A two-dimensional negative trion: a moment bootstrap for the energy, and which identities to add

Particles 1, 2 and 3 move in the xy plane with masses 1, 1 and 4 and charges −1, −1 and 1, and their centre of mass is at rest. The distances of 1 and 2 from 3 are a and b, and from each other u. Throughout, ∇² stands for Σ∇ᵢ²/mᵢ and ∇f·∇g for Σ∇ᵢf·∇ᵢg/mᵢ, summed over the moving particles. E is the ground-state energy. In units with ħ = 1, in which the Coulomb energy of unit charges at unit distance is 1,
  H = −∇²/2 + V, with V = −1/a − 1/b + 1/u.
A large variational calculation gives E ≈ −1.78237 (computed), and the continuum starts at −1.6. The task is to prove a lower bound without a basis set.

Use Hylleraas's coordinates s = a + b, t = a − b and u. Let p = ab, and let c = (a² + b² − u²)/(2ab) be the cosine of the angle at 3. So V = 1/u − s/p, and the configurations are |t| ≤ u ≤ s. The lowest state is unique and has no nodes, so it is a function of s, t and u that is even in t. With Δ = ∇²,
  |∇s|² = 5/2 + c/2, |∇t|² = 5/2 − c/2, |∇u|² = 2, ∇s·∇t = 0, ∇s·∇u = s(1 − c)/u, ∇t·∇u = t(1 + c)/u, Δs = 5s/(4p), Δt = −5t/(4p), Δu = 2/u.

Let ψ be the lowest state, ⟨X⟩ the mean of X with weight |ψ|², and g = ∇ ln ψ. For any function f, ⟨f(H − E)⟩ = 0, which after integrating by parts reads
  ⟨f|g|²/2 + f(V − E) − Δf/4⟩ = 0.
For any vector field Y, integrating by parts gives
  ⟨Y·g + div Y/2⟩ = 0,
where div(h∇v) = ∇h·∇v + hΔv. Here Y and ∇f must stay bounded near the charges, have no jumps, and grow at most like a power, so that no boundary term is left. The bootstrap keeps a few of these identities, forgets that they come from a wave function, and allows any probability distribution of the configuration and of g that satisfies them. The bound is the lowest energy of any allowed distribution. An identity that this distribution already satisfies can't improve it alone. One that it violates may not either, if other distributions tie with it. To prove a bound, add the identities with multipliers, so that f and Y become sums, and κ multiplies the virial theorem, ⟨|g|²/2 − V′/2⟩ = 0, where V′ is the derivative of V with respect to a dilation, which multiplies each term by its degree in length. Completing the square in g gives
  ⟨f(V − E) − κV′/2 − Δf/4 + div Y/2 − |Y|²/(2(f + κ))⟩ ≤ 0, provided that f ≥ 0 and f + κ ≥ 0.
So if the function in these brackets is nowhere negative with E₀ in place of E, then (E − E₀)⟨f⟩ ≥ 0, and E ≥ E₀. “Proved” means that this was verified rigorously for all configurations by Bernstein subdivision. Proved bounds are rounded down, and the gaps and their percentages come from the bounds and E as printed. Limits are for ε → 0⁺, and a vanishing probability can still add to a mean that is large there. The distributions are rounded, so they meet even the kept identities only to within about 3% of their terms.

Each round scans a list of 25 simple identities for single additions, taking each f with its matching Y. It also looks for groups, by adding all the identities up to some degree and, if they gain, dropping the least useful in turn. It sets aside additions that gain too little, are numerically doubtful, or would bring more than 8 new identities or 20 in all. Of the rest it keeps the one with the largest estimate of ln(old gap/new gap)/(n + 1), even if another has a better bound. Here n is the number of identities added, and the gap is to the computed E. Any other additions shown are picked afterwards, and only if their bounds are worse and don't nearly tie. The tests on the distributions also come afterwards, and play no part in the choice.

Start with (1) and (2):
  (1) f = 1: ⟨|g|²⟩/2 + ⟨1/u⟩ − ⟨s/p⟩ − E = 0.
  (2) Y = ∇s: ⟨∇s·g⟩ + 5⟨s/p⟩/8 = 0.
With f = 1 and Y = 1.6∇s, E ≥ −3.9 is proved, which leaves a gap of 2.1 to the computed E.
The allowed distribution with the lowest energy is about this one (computed), which no wave function has:
  probability 1 at s = 2/ε, t = 1/ε, u = 1/ε (both far away, in line on the same side of 3), with g = −1.6∇s
  probability 3.8ε at s = 1 + ε, t = 1, u = 1 (particle 2 at 3, in line on the same side of 3), with g = −1.6∇s

Round 1. Some of the candidate identities, tested on this distribution with E = −3.9:
  (3) f = u: ⟨u|g|²⟩/2 − ⟨1/u⟩/2 + 1 − ⟨su/p⟩ − E⟨u⟩ = 0.
    Here the left side tends to +∞.
  (4) Y = u∇s: ⟨u∇s·g⟩ + ⟨s(1 − c)/u⟩/2 + 5⟨su/p⟩/8 = 0.
    Here the left side tends to −∞.
  (5) Y = u∇u: ⟨u∇u·g⟩ + 2 = 0.
    Here the left side is 0 + 2.00 ≈ 2.00.
  (6) The virial theorem, from ⟨[H, G]⟩ = 0 for the generator G of dilations: ⟨|g|²⟩/2 + ⟨1/u⟩/2 − ⟨s/p⟩/2 = 0.
    Here the left side is 3.84 + 0 − 3.80 ≈ 0.04.
  (7) Y = t∇t: ⟨t∇t·g⟩ + ⟨5 − c⟩/4 − 5⟨t²/p⟩/8 = 0.
    Here the left side is 0 + 1.00 − 5.58 ≈ −4.58.
  (8) f = t²: ⟨t²|g|²⟩/2 + ⟨c − 5⟩/4 + ⟨t²/u⟩ + 5⟨t²/p⟩/8 − ⟨st²/p⟩ − E⟨t²⟩ = 0.
    Here the left side tends to +∞.
  (9) Y = t²∇s: ⟨t²∇s·g⟩ + 5⟨st²/p⟩/8 = 0.
    Here the left side tends to −∞.
  (10) Y = ∇u: ⟨∇u·g⟩ + ⟨1/u⟩ = 0.
    Here the left side is 0 + 0 ≈ 0.00.
Adding identities to those kept so far would give (computed):
  (6): no gain (meaning under about 1% of what is left to gain)
  (3), (4), (5) and (7): E ≥ −2.08
  (8) and (9): no gain
  (10): no gain
Keep (3), (4), (5) and (7). Leaving one of them out would give, for example (computed):
  (3), (4) and (5) alone: no gain
  (3), (4) and (7) alone: E ≥ −2.32
With f = 1 + 1.15u and Y = (1.66 + 0.94u)∇s − 0.9t∇t + 0.3u∇u, E ≥ −2.09 is proved, which leaves a gap of 0.31.
The allowed distribution with the lowest energy is about this one (computed), which no wave function has:
  probability 1 at s = 1.03, t = 0.63, u = 0.64 (16° apart as seen from 3), with g = −1.3∇s + 0.33∇t − 0.11∇u
  probability 0.8ε at s = 1/ε + 1.2, t = 1/ε, u = 1/ε + 1.2 (particle 1 far away, in line on opposite sides of 3), with g = −0.817∇s + 0.783∇t − 0.261∇u
  probability 0.23ε at s = 1/ε + 0.21, t = 1/ε, u = 1/ε + 0.21 (particle 1 far away, in line on opposite sides of 3), with g = −0.817∇s + 0.783∇t − 0.261∇u

Round 2. Some of the candidate identities, tested on this distribution with E = −2.09:
  (10) as above.
    Here the left side is 0.34 + 1.56 ≈ 1.90.
  (11) f = s: ⟨s|g|²⟩/2 + ⟨s/u⟩ − 5⟨s/p⟩/16 − ⟨s²/p⟩ − E⟨s⟩ = 0.
    Here the left side is 4.80 + 1.61 − 1.94 − 9.91 + 4.31 ≈ −1.13.
  (12) Y = s∇s: ⟨s∇s·g⟩ + ⟨5 + c⟩/4 + 5⟨s²/p⟩/8 = 0.
    Here the left side is −6.22 + 1.49 + 6.20 ≈ 1.47.
Adding identities to those kept so far would give (computed):
  (10): E ≥ −2.027
  (11) and (12): E ≥ −2.061
Keep (10). With f = 1 + 2.5u and Y = (1.7 + 2.7u)∇s − 1.3t∇t + (0.4 + 0.48u)∇u, E ≥ −2.04 is proved, which leaves a gap of 0.26.
One more round was tried, but did not end in a better proved bound.

With 7 identities, the gap is 12% of the first one.